Bounds on Li₂H⁵⁺ (isosceles triangle with apex angle 120°, R = 2 bohr) carried over from other molecules

Two electrons move in the continuum around fixed nuclei: Li(1) and Li(2) are each a distance R from H, at an angle of 120°, where R = 2. In atomic units Ĥ = h₁ + h₂ + 1/r₁₂, with h = −∇²/2 − 3/r_Li(1) − 1/r_H − 3/r_Li(2). Energies omit the nuclear repulsion, 2·3/2 + 9/3.464 ≈ 5.598. The point group is C2v, with Li(1) at (0, 1.73, −0.14), H at (0, 0, 0.86) and Li(2) at (0, −1.73, −0.14). How well do certified results for other charges and sizes bound the energy E of its lowest singlet and triplet, with no new integral?

Bounds are rounded outwards (lower ones down, upper ones up), with L/κ and its weighted sum rounded down and the cost of missing charge up. Percentages come from the printed numbers.

Let another molecule have the certified lower bound L, and fit on some of these centres when enlarged κ times. Scaling gives κT − ΣZ/r + 1/r₁₂ ≥ L/κ with its charges Z, where T is the kinetic energy. Averaging over equivalent placings shares those charges out. From a library of solved molecules of comparable charge and size, a linear program picks some, with weights w that use no more repulsion than Ĥ has (Σw ≤ 1), and leave a share t = 1 − Σwκ ≥ 0 of T. If charges totalling z are missing once w is rounded down, they and tT are bounded like a hydrogenic atom, which costs z²/t for singlets and 5z²/(8t) for triplets. Then E is at least Σ wL/κ less that cost. Each row names a molecule, its charges and the centres that it is put on, and κ is the first two centres' distance here over that in the molecule (rounded up if irrational).

singlets of diatomics | L | κ | Z at Li(1) | Z at H | L/κ | w
Be₂⁶⁺ (4, 4) on Li(1), Li(2) | −18.805 | 3.464102/2.5 ≈ 1.38565 | 4 | 0 | −13.572 | 0.512
BLi⁶⁺ (5, 3) on Li(1), H | −24.434 | 2/2.5 = 0.8 | 2.5 | 3 | −30.543 | 0.318
NH⁶⁺ (7, 1) on Li(1), H | −45.582 | 2/2.5 = 0.8 | 3.5 | 1 | −56.978 | 0.044
weighted sum |  | 0.9990528 | 2.997 | 0.998 | −19.1686 | 0.874

With z = 2·0.003 + 0.002 and t = 0.0009472, E ≥ −19.1686 − 0.0676 = −19.2362.

singlets of up to three centres | L | κ | Z at Li(1) | Z at H | L/κ | w
Be₂H⁷⁺ (4, 1, 4) on Li(1), H, Li(2) | −20.043 | 2/1.5 = 4/3 | 4 | 1 | −15.033 | 9/13
Be₂⁶⁺ (4, 4) on Li(1), H | −18.805 | 2/2.5 = 0.8 | 2 | 4 | −23.507 | 1/52
BLi⁶⁺ (5, 3) on Li(1), H | −24.434 | 2/2.5 = 0.8 | 2.5 | 3 | −30.543 | 1/13
weighted sum |  | 1 | 3 | 1 | −13.2090 | 41/52

No charge is missing, so E ≥ −13.2090. From above, the library's best singlet trial function for this shape, that of Be₂H⁷⁺ (4, 1, 4) on Li(1), H, Li(2), with κ = 4/3, has T ≤ 15.953, 1/r₁₂ ≤ 0.390 and Σ1/r ≥ 4.379 at Li(1)/Li(2) and 1.348 at H, so E ≤ 15.953/(4/3)² + (0.390 − 6·4.379 − 1.348)/(4/3) ≤ −11.450.

triplets of diatomics | L | κ | Z at Li(1) | Z at H | L/κ | w
Be₂⁶⁺ (4, 4) on Li(1), Li(2) | −18.805 | 3.464102/2.5 ≈ 1.38565 | 4 | 0 | −13.572 | 0.501
BH⁴⁺ (5, 1) on Li(1), H | −15.453 | 2/3 = 2/3 | 2.5 | 1 | −23.180 | 0.097
BLi⁶⁺ (5, 3) on Li(1), H | −19.815 | 2/2.5 = 0.8 | 2.5 | 3 | −24.769 | 0.3
weighted sum |  | 59932639/60000000 | 2.9965 | 0.997 | −16.4788 | 0.898

With z = 2·0.0035 + 0.003 and t = 67361/60000000, E ≥ −16.4788 − 0.0557 = −16.5345.

triplets of up to three centres | L | κ | Z at Li(1) | Z at H | L/κ | w
BeHeH⁵⁺ (4, 1, 2) on Li(1), H, Li(2) | −12.506 | 2/2 = 1 | 3 | 1 | −12.506 | 1
weighted sum |  | 1 | 3 | 1 | −12.5060 | 1

No charge is missing, so E ≥ −12.5060. From above, the library's best triplet trial function for this shape, that of Be₂H⁷⁺ (4, 1, 4) on Li(1), H, Li(2), with κ = 4/3, has T ≤ 15.954, 1/r₁₂ ≤ 0.390 and Σ1/r ≥ 4.379 at Li(1)/Li(2) and 1.348 at H, so E ≤ 15.954/(4/3)² + (0.390 − 6·4.379 − 1.348)/(4/3) ≤ −11.449.

Solving this system directly shows the losses. In brackets is each bound's distance from the direct upper bound, relative to the ionization energy (the ion's ground energy, from a separate trial function, less this level's upper bound: −5.877 + 11.453 = 5.576 for ¹A₁, −5.877 + 11.453 = 5.576 for ³B₂):

spin | direct enclosure | direct, without electron repulsion | carried lower bounds | carried upper bound
singlet | [−11.4537428, −11.4537309] | −11.758 (5.5%) | −19.2362 (140%), −13.2090 (31%) | −11.450 (0.067%)
triplet | [−11.45369241, −11.45368716] | −11.751 (5.3%) | −16.5345 (91%), −12.5060 (19%) | −11.449 (0.084%)